Weighted clusters for the spin-1/2 Heisenberg model on a six-coordinated trigonal net, J = (1, 1, 1)

Spins 1/2 sit on an infinite six-coordinated trigonal net. Its 3D cell has six sites (A1 to A6), and A2(0,1,0) is A2 shifted by (0,1,0) cells. Each cell's 18 bonds form three symmetry classes:
class 1, J₁ = 1: A1–A2, A1–A2(0,1,0), A3–A4, A3–A4(1,0,0), A5–A6(0,1,0), A5–A6(0,1,−1) (making chains)
class 2, J₂ = 1: A1–A5, A1–A5(1,0,0), A2–A3, A2–A3(0,0,−1), A4–A6, A4–A6(0,1,0) (making chains)
class 3, J₃ = 1: A1–A2(1,0,0), A1–A2(0,1,−1), A3–A4(0,0,1), A3–A4(1,−1,0), A5–A6, A5–A6(1,1,−1) (making chains)
H = Σ J Sᵢ·Sⱼ counts each bond once, with ħ = 1. Bound the ground-state energy per site, e.

Bounds are rounded outwards (lower ones down, upper ones up), and a tiny safety margin can shift even round values. Gaps and percentages come from the printed numbers.

Let c₁, c₂, c₃ be the means of ⟨S·S⟩ over each class. Then e = c₁ + c₂ + c₃. Adding angular momenta shows 2c₁ + 2c₂ + 2c₃ ≥ −2 on a six-arm star (A1, A2, A5, A2(1,0,0), A2(0,1,0), A5(1,0,0), A2(0,1,−1)). Multiplying by 0.5 gives e ≥ −1.0000.

Any state bounds e from above. These repeat a unit along the given cell vectors, perhaps with commuting or disjoint gates on top, so that interval arithmetic can evaluate them on the infinite lattice.
optimized unit | repeated by | e ≤
six unentangled spins | (1,0,0) (0,1,0) (0,0,1) | −0.75 + 10⁻⁶
six spins with 18 commuting gates exp(−iθSᶻSᶻ), one a bond, in local axes | (1,0,0) (0,1,0) (0,0,1) | −0.8848
one 16-site and one 2-site cluster | (1,0,0) (1,−1,−1) (0,1,−2) | −0.8157
one 16-site and one 8-site cluster joined by four 4-site, two 3-site and one 2-site gate | (1,1,−1) (1,0,1) (1,−1,−1) | −0.8537

For Anderson's cluster bound, spread one cell's total couplings, 6 for c₁, 6 for c₂ and 6 for c₃, over the matching terms in a cluster, to make an operator W. Averaged over its symmetry copies, ⟨W⟩ = 6e in the ground state, so e ≥ λ/6 for its lowest eigenvalue λ. The weights can be tuned, and other terms added with weights that cancel over equivalent places, since neither changes that average. These are five of 46 clusters tried with tuned weights, each the best trade-off of bound and simplicity in its size range, except V, picked as a weaker contrast:
I, A1 with four of its six neighbours and one further site: A1, A5(1,0,0), A5, A2(0,1,0), A2(0,1,−1), A6(1,1,−1)
II, A1 with its six neighbours and one further site: A1, A5(1,0,0), A5, A2(0,1,0), A2, A2(0,1,−1), A2(1,0,0), A6(1,1,−1)
III, A1 with its six neighbours and four further sites: A1, A5(1,0,0), A5, A2(0,1,0), A2, A2(0,1,−1), A2(1,0,0), A3(0,1,−1), A6(1,1,−1), A1(1,0,0), A3(1,0,−1)
IV, a hexagon with seven of its 21 neighbours: A1, A2, A3, A4, A6, A5, A3(0,0,−1), A6(0,1,0), A1(−1,0,0), A5(0,−1,1), A1(0,−1,1), A1(0,−1,0), A5(0,−1,0)
V, a hexagon with seven of its 23 neighbours: A1, A2, A1(0,−1,0), A5(0,−1,0), A6, A5, A3(0,0,−1), A4, A3, A1(−1,0,0), A6(1,0,−1), A5(1,−1,0), A2(0,0,−1)

The table has certified lower bounds on e, with the number of free weights in brackets. The gap is from a row's best bound to the best trial state's energy, relative to that energy's magnitude, 0.8848.
cluster | sites | bonds by class | equal weights | tuned weights | added pair terms | added four-site terms | gap | seconds
I | 6 | 2+2+2 | −1.2149 | −1.1709 (3) | −1.1709 (4) | none free | 32% | <0.1
II | 8 | 3+2+3 | −1.0797 | −1.0001 (5) | −1.0001 (9) | −1.0001 (12) | 13% | 0.1
III | 11 | 4+6+3 | −1.1783 | −1.0001 (10) | −1.0001 (26) | not run | 13% | 0.7
IV | 13 | 6+8+4 | −1.0908 | −0.9986 (15)* | −0.9765 (47) | not run | 10% | 22
V | 13 | 5+8+5 | −1.1662 | −1.0774 (15) | −1.0454 (44) | not run | 18% | 11
A * marks a search that stopped early. On IV, tuned weights close 45% of the gap from −1.0908 and added pair terms 11%. The 11 sites of III beat the 13 of V by 0.0453.

Number the sites of II from 1 to 8. Each row's terms share its weight evenly.
for | terms | equal weight | mean in a ground state of that W | tuned weight
c₁ | 1–4 | 2 | −0.300 | 3
c₁ | 1–5 | 2 | −0.300 | 3
c₁ | 2–8 | 2 | −0.481 | 0
c₂ | 1–2 | 3 | −0.359 | 3
c₂ | 1–3 | 3 | −0.359 | 3
c₃ | 1–6 | 2 | −0.300 | 3
c₃ | 1–7 | 2 | −0.300 | 3
c₃ | 3–8 | 2 | −0.481 | 0
Equal weights let c₃ be −0.481 on 3–8 but −0.300 on the equivalent 1–6. Tuning gives these two terms the weights 0 and 3.0, and both means become −0.333 in a mixture of the tuned W's lowest states. For total Sᶻ = 1, 2, 3, 4, W's lowest levels are −6.0000, −6.0000, −6.0000, 4.5000, and no other sector goes below the least of them. With these rounded weights, interval Cholesky factorization proves W ≥ −6.0001, so e ≥ −1.0001.

The best lower bound is the table's entry for IV with added pair terms, whose certificate isn't printed. So −0.9765 ≤ e ≤ −0.8848, which is 0.1348 to 0.2265 below the unentangled state's −0.75. Quantum Monte Carlo on 1296 sites at temperature 1/40 gives an uncertified −0.8970 ± 0.0001, 87% of the way from the lower bound to the upper.
uncertified mean | optimum of cluster IV | best trial state | difference × coefficient in e
c₁ | −0.3252 | −0.2949 | 0.0303
c₂ | −0.3226 | −0.2949 | 0.0277
c₃ | −0.3286 | −0.2949 | 0.0337
The last column adds up to 0.0917, which is cluster IV's gap.

Retuning cluster IV, without added terms, at other values of J₃ gives these bounds, beside its uncertified means:
J₃ | e ≥ | c₁ | c₂ | c₃
0.25 | −0.7873 | −0.37 | −0.36 | −0.22
0.5 | −0.8474 | −0.36 | −0.35 | −0.26
0.75 | −0.9185 | −0.35 | −0.34 | −0.30
1.25 | −1.0860 | −0.32 | −0.31 | −0.36
1.5 | −1.1795 | −0.30 | −0.30 | −0.38
2 | −1.3805 | −0.28 | −0.27 | −0.42
Used as a trial state at another J₃, the original ground state has energy e + (c₃)(J₃ − 1), which can't be below that row's bound. Since e ≤ −0.8848, J₃ = 2 gives c₃ ≥ (−1.3805 + 0.8848)/1 ≥ −0.496 and J₃ = 0.25 gives c₃ ≤ (−0.7873 + 0.8848)/(−0.75) ≤ −0.130.